A particle in a convex quadrilateral

The vertices are A(6, 0), B(7, 3), C(1, 4) and D(0, 1). Bound the lowest eigenvalue λ of the continuum −∇² with hard walls.

Bounds are rounded outwards (lower ones down, upper ones up), and mean energies are rounded up. Gaps come from the printed bounds.

Each side has a linear function d that vanishes on it, and a point's distance from it is d/|∇d|.

side | function | length | value at (3, 2) | length/distance
AB | d₁ = y + 18 − 3x | √10 | 11 | 10/11
BC | d₂ = 25 − x − 6y | √37 | 10 | 37/10
CD | d₃ = 3x + 1 − y | √10 | 8 | 5/4
DA | d₄ = x + 6y − 6 | √37 | 9 | 37/9

The area is S = 19, the perimeter P = 18.490, and the last column adds up to Q = 9.9702. As d₂ + d₄ = 19, the inradius is R ≤ 19/(√37 + √37) ≤ 1.562. With j = 2.4048255… the first zero of J₀, the classical inequalities for convex regions give:

name | inequality | bound
Hersch | λ ≥ (π/2R)² | 1.011
Makai | λ ≥ (πP/4S)² | 0.5841
Faber–Krahn | λ ≥ πj²/S | 0.9562
Pólya–Szegő | λ ≤ j²Q/2S | 1.518
Pólya | λ ≤ (πP/2S)² | 2.337

Next, |∇ψ|² = (1/10)(∂xψ + 3∂yψ)² + (1/10)(3∂xψ − ∂yψ)². The longest chords in these directions are 1×(1, 3) (between D and C) and (19/10)×(3, −1) (between C and (67/10, 21/10)). On a chord t×v, the squared derivative along v costs at least π²/t², so λ ≥ π²(1/10 + 10/361) ≥ 1.260.

Barta's bound is the infimum of −∇²φ/φ for a positive φ. With φ = d₁^0.8 d₂^0.9 d₃^0.8 d₄^0.9 that ratio is

1.6/d₁² + 3.33/d₂² + 1.6/d₃² + 3.33/d₄² + 4.32/(d₁d₂) + 12.8/(d₁d₃) − 4.32/(d₁d₄) − 4.32/(d₂d₃) + 59.94/(d₂d₄) + 4.32/(d₃d₄).

Exact Bernstein coefficients on 12 triangles show it to be at least 0.913. At (3.5, 2), where d = (9.5, 9.5, 9.5, 9.5), it is 0.9152. This bound is below Hersch's.

Crouzeix–Raviart elements prove λ₂ ≥ 2.07, so Temple's bound is mean − variance/(2.07 − mean). The trial states are d₁d₂d₃d₄ times a polynomial. The mean energy and variance below belong to the polynomial that is best for Temple, and Rayleigh's upper bound has its own.

degree | terms | mean | variance | Temple | Rayleigh | gap/Rayleigh | time
0 | 1 | 1.302 | 0.253 | 0.972 | 1.302 | 25% | 4 ms
1 | 3 | 1.302 | 0.253 | 0.972 | 1.302 | 25% | 5 ms
2 | 6 | 1.28093 | 0.0050 | 1.2745 | 1.2809 | 0.50% | 6 ms
4 | 15 | 1.2807 | 0.00097 | 1.2794 | 1.2807 | 0.10% | 10 ms
6 | 28 | 1.280664 | 0.00054 | 1.27997 | 1.280662 | 0.054% | 20 ms
8 | 45 | 1.28066 | 0.00028 | 1.28030 | 1.28066 | 0.028% | 30 ms

Lehmann–Goerisch with 501 quintic finite-element functions gives 1.280657 ≤ λ ≤ 1.280658. At C, with 99.0°, ψ grows as r^1.82, but these polynomials as r².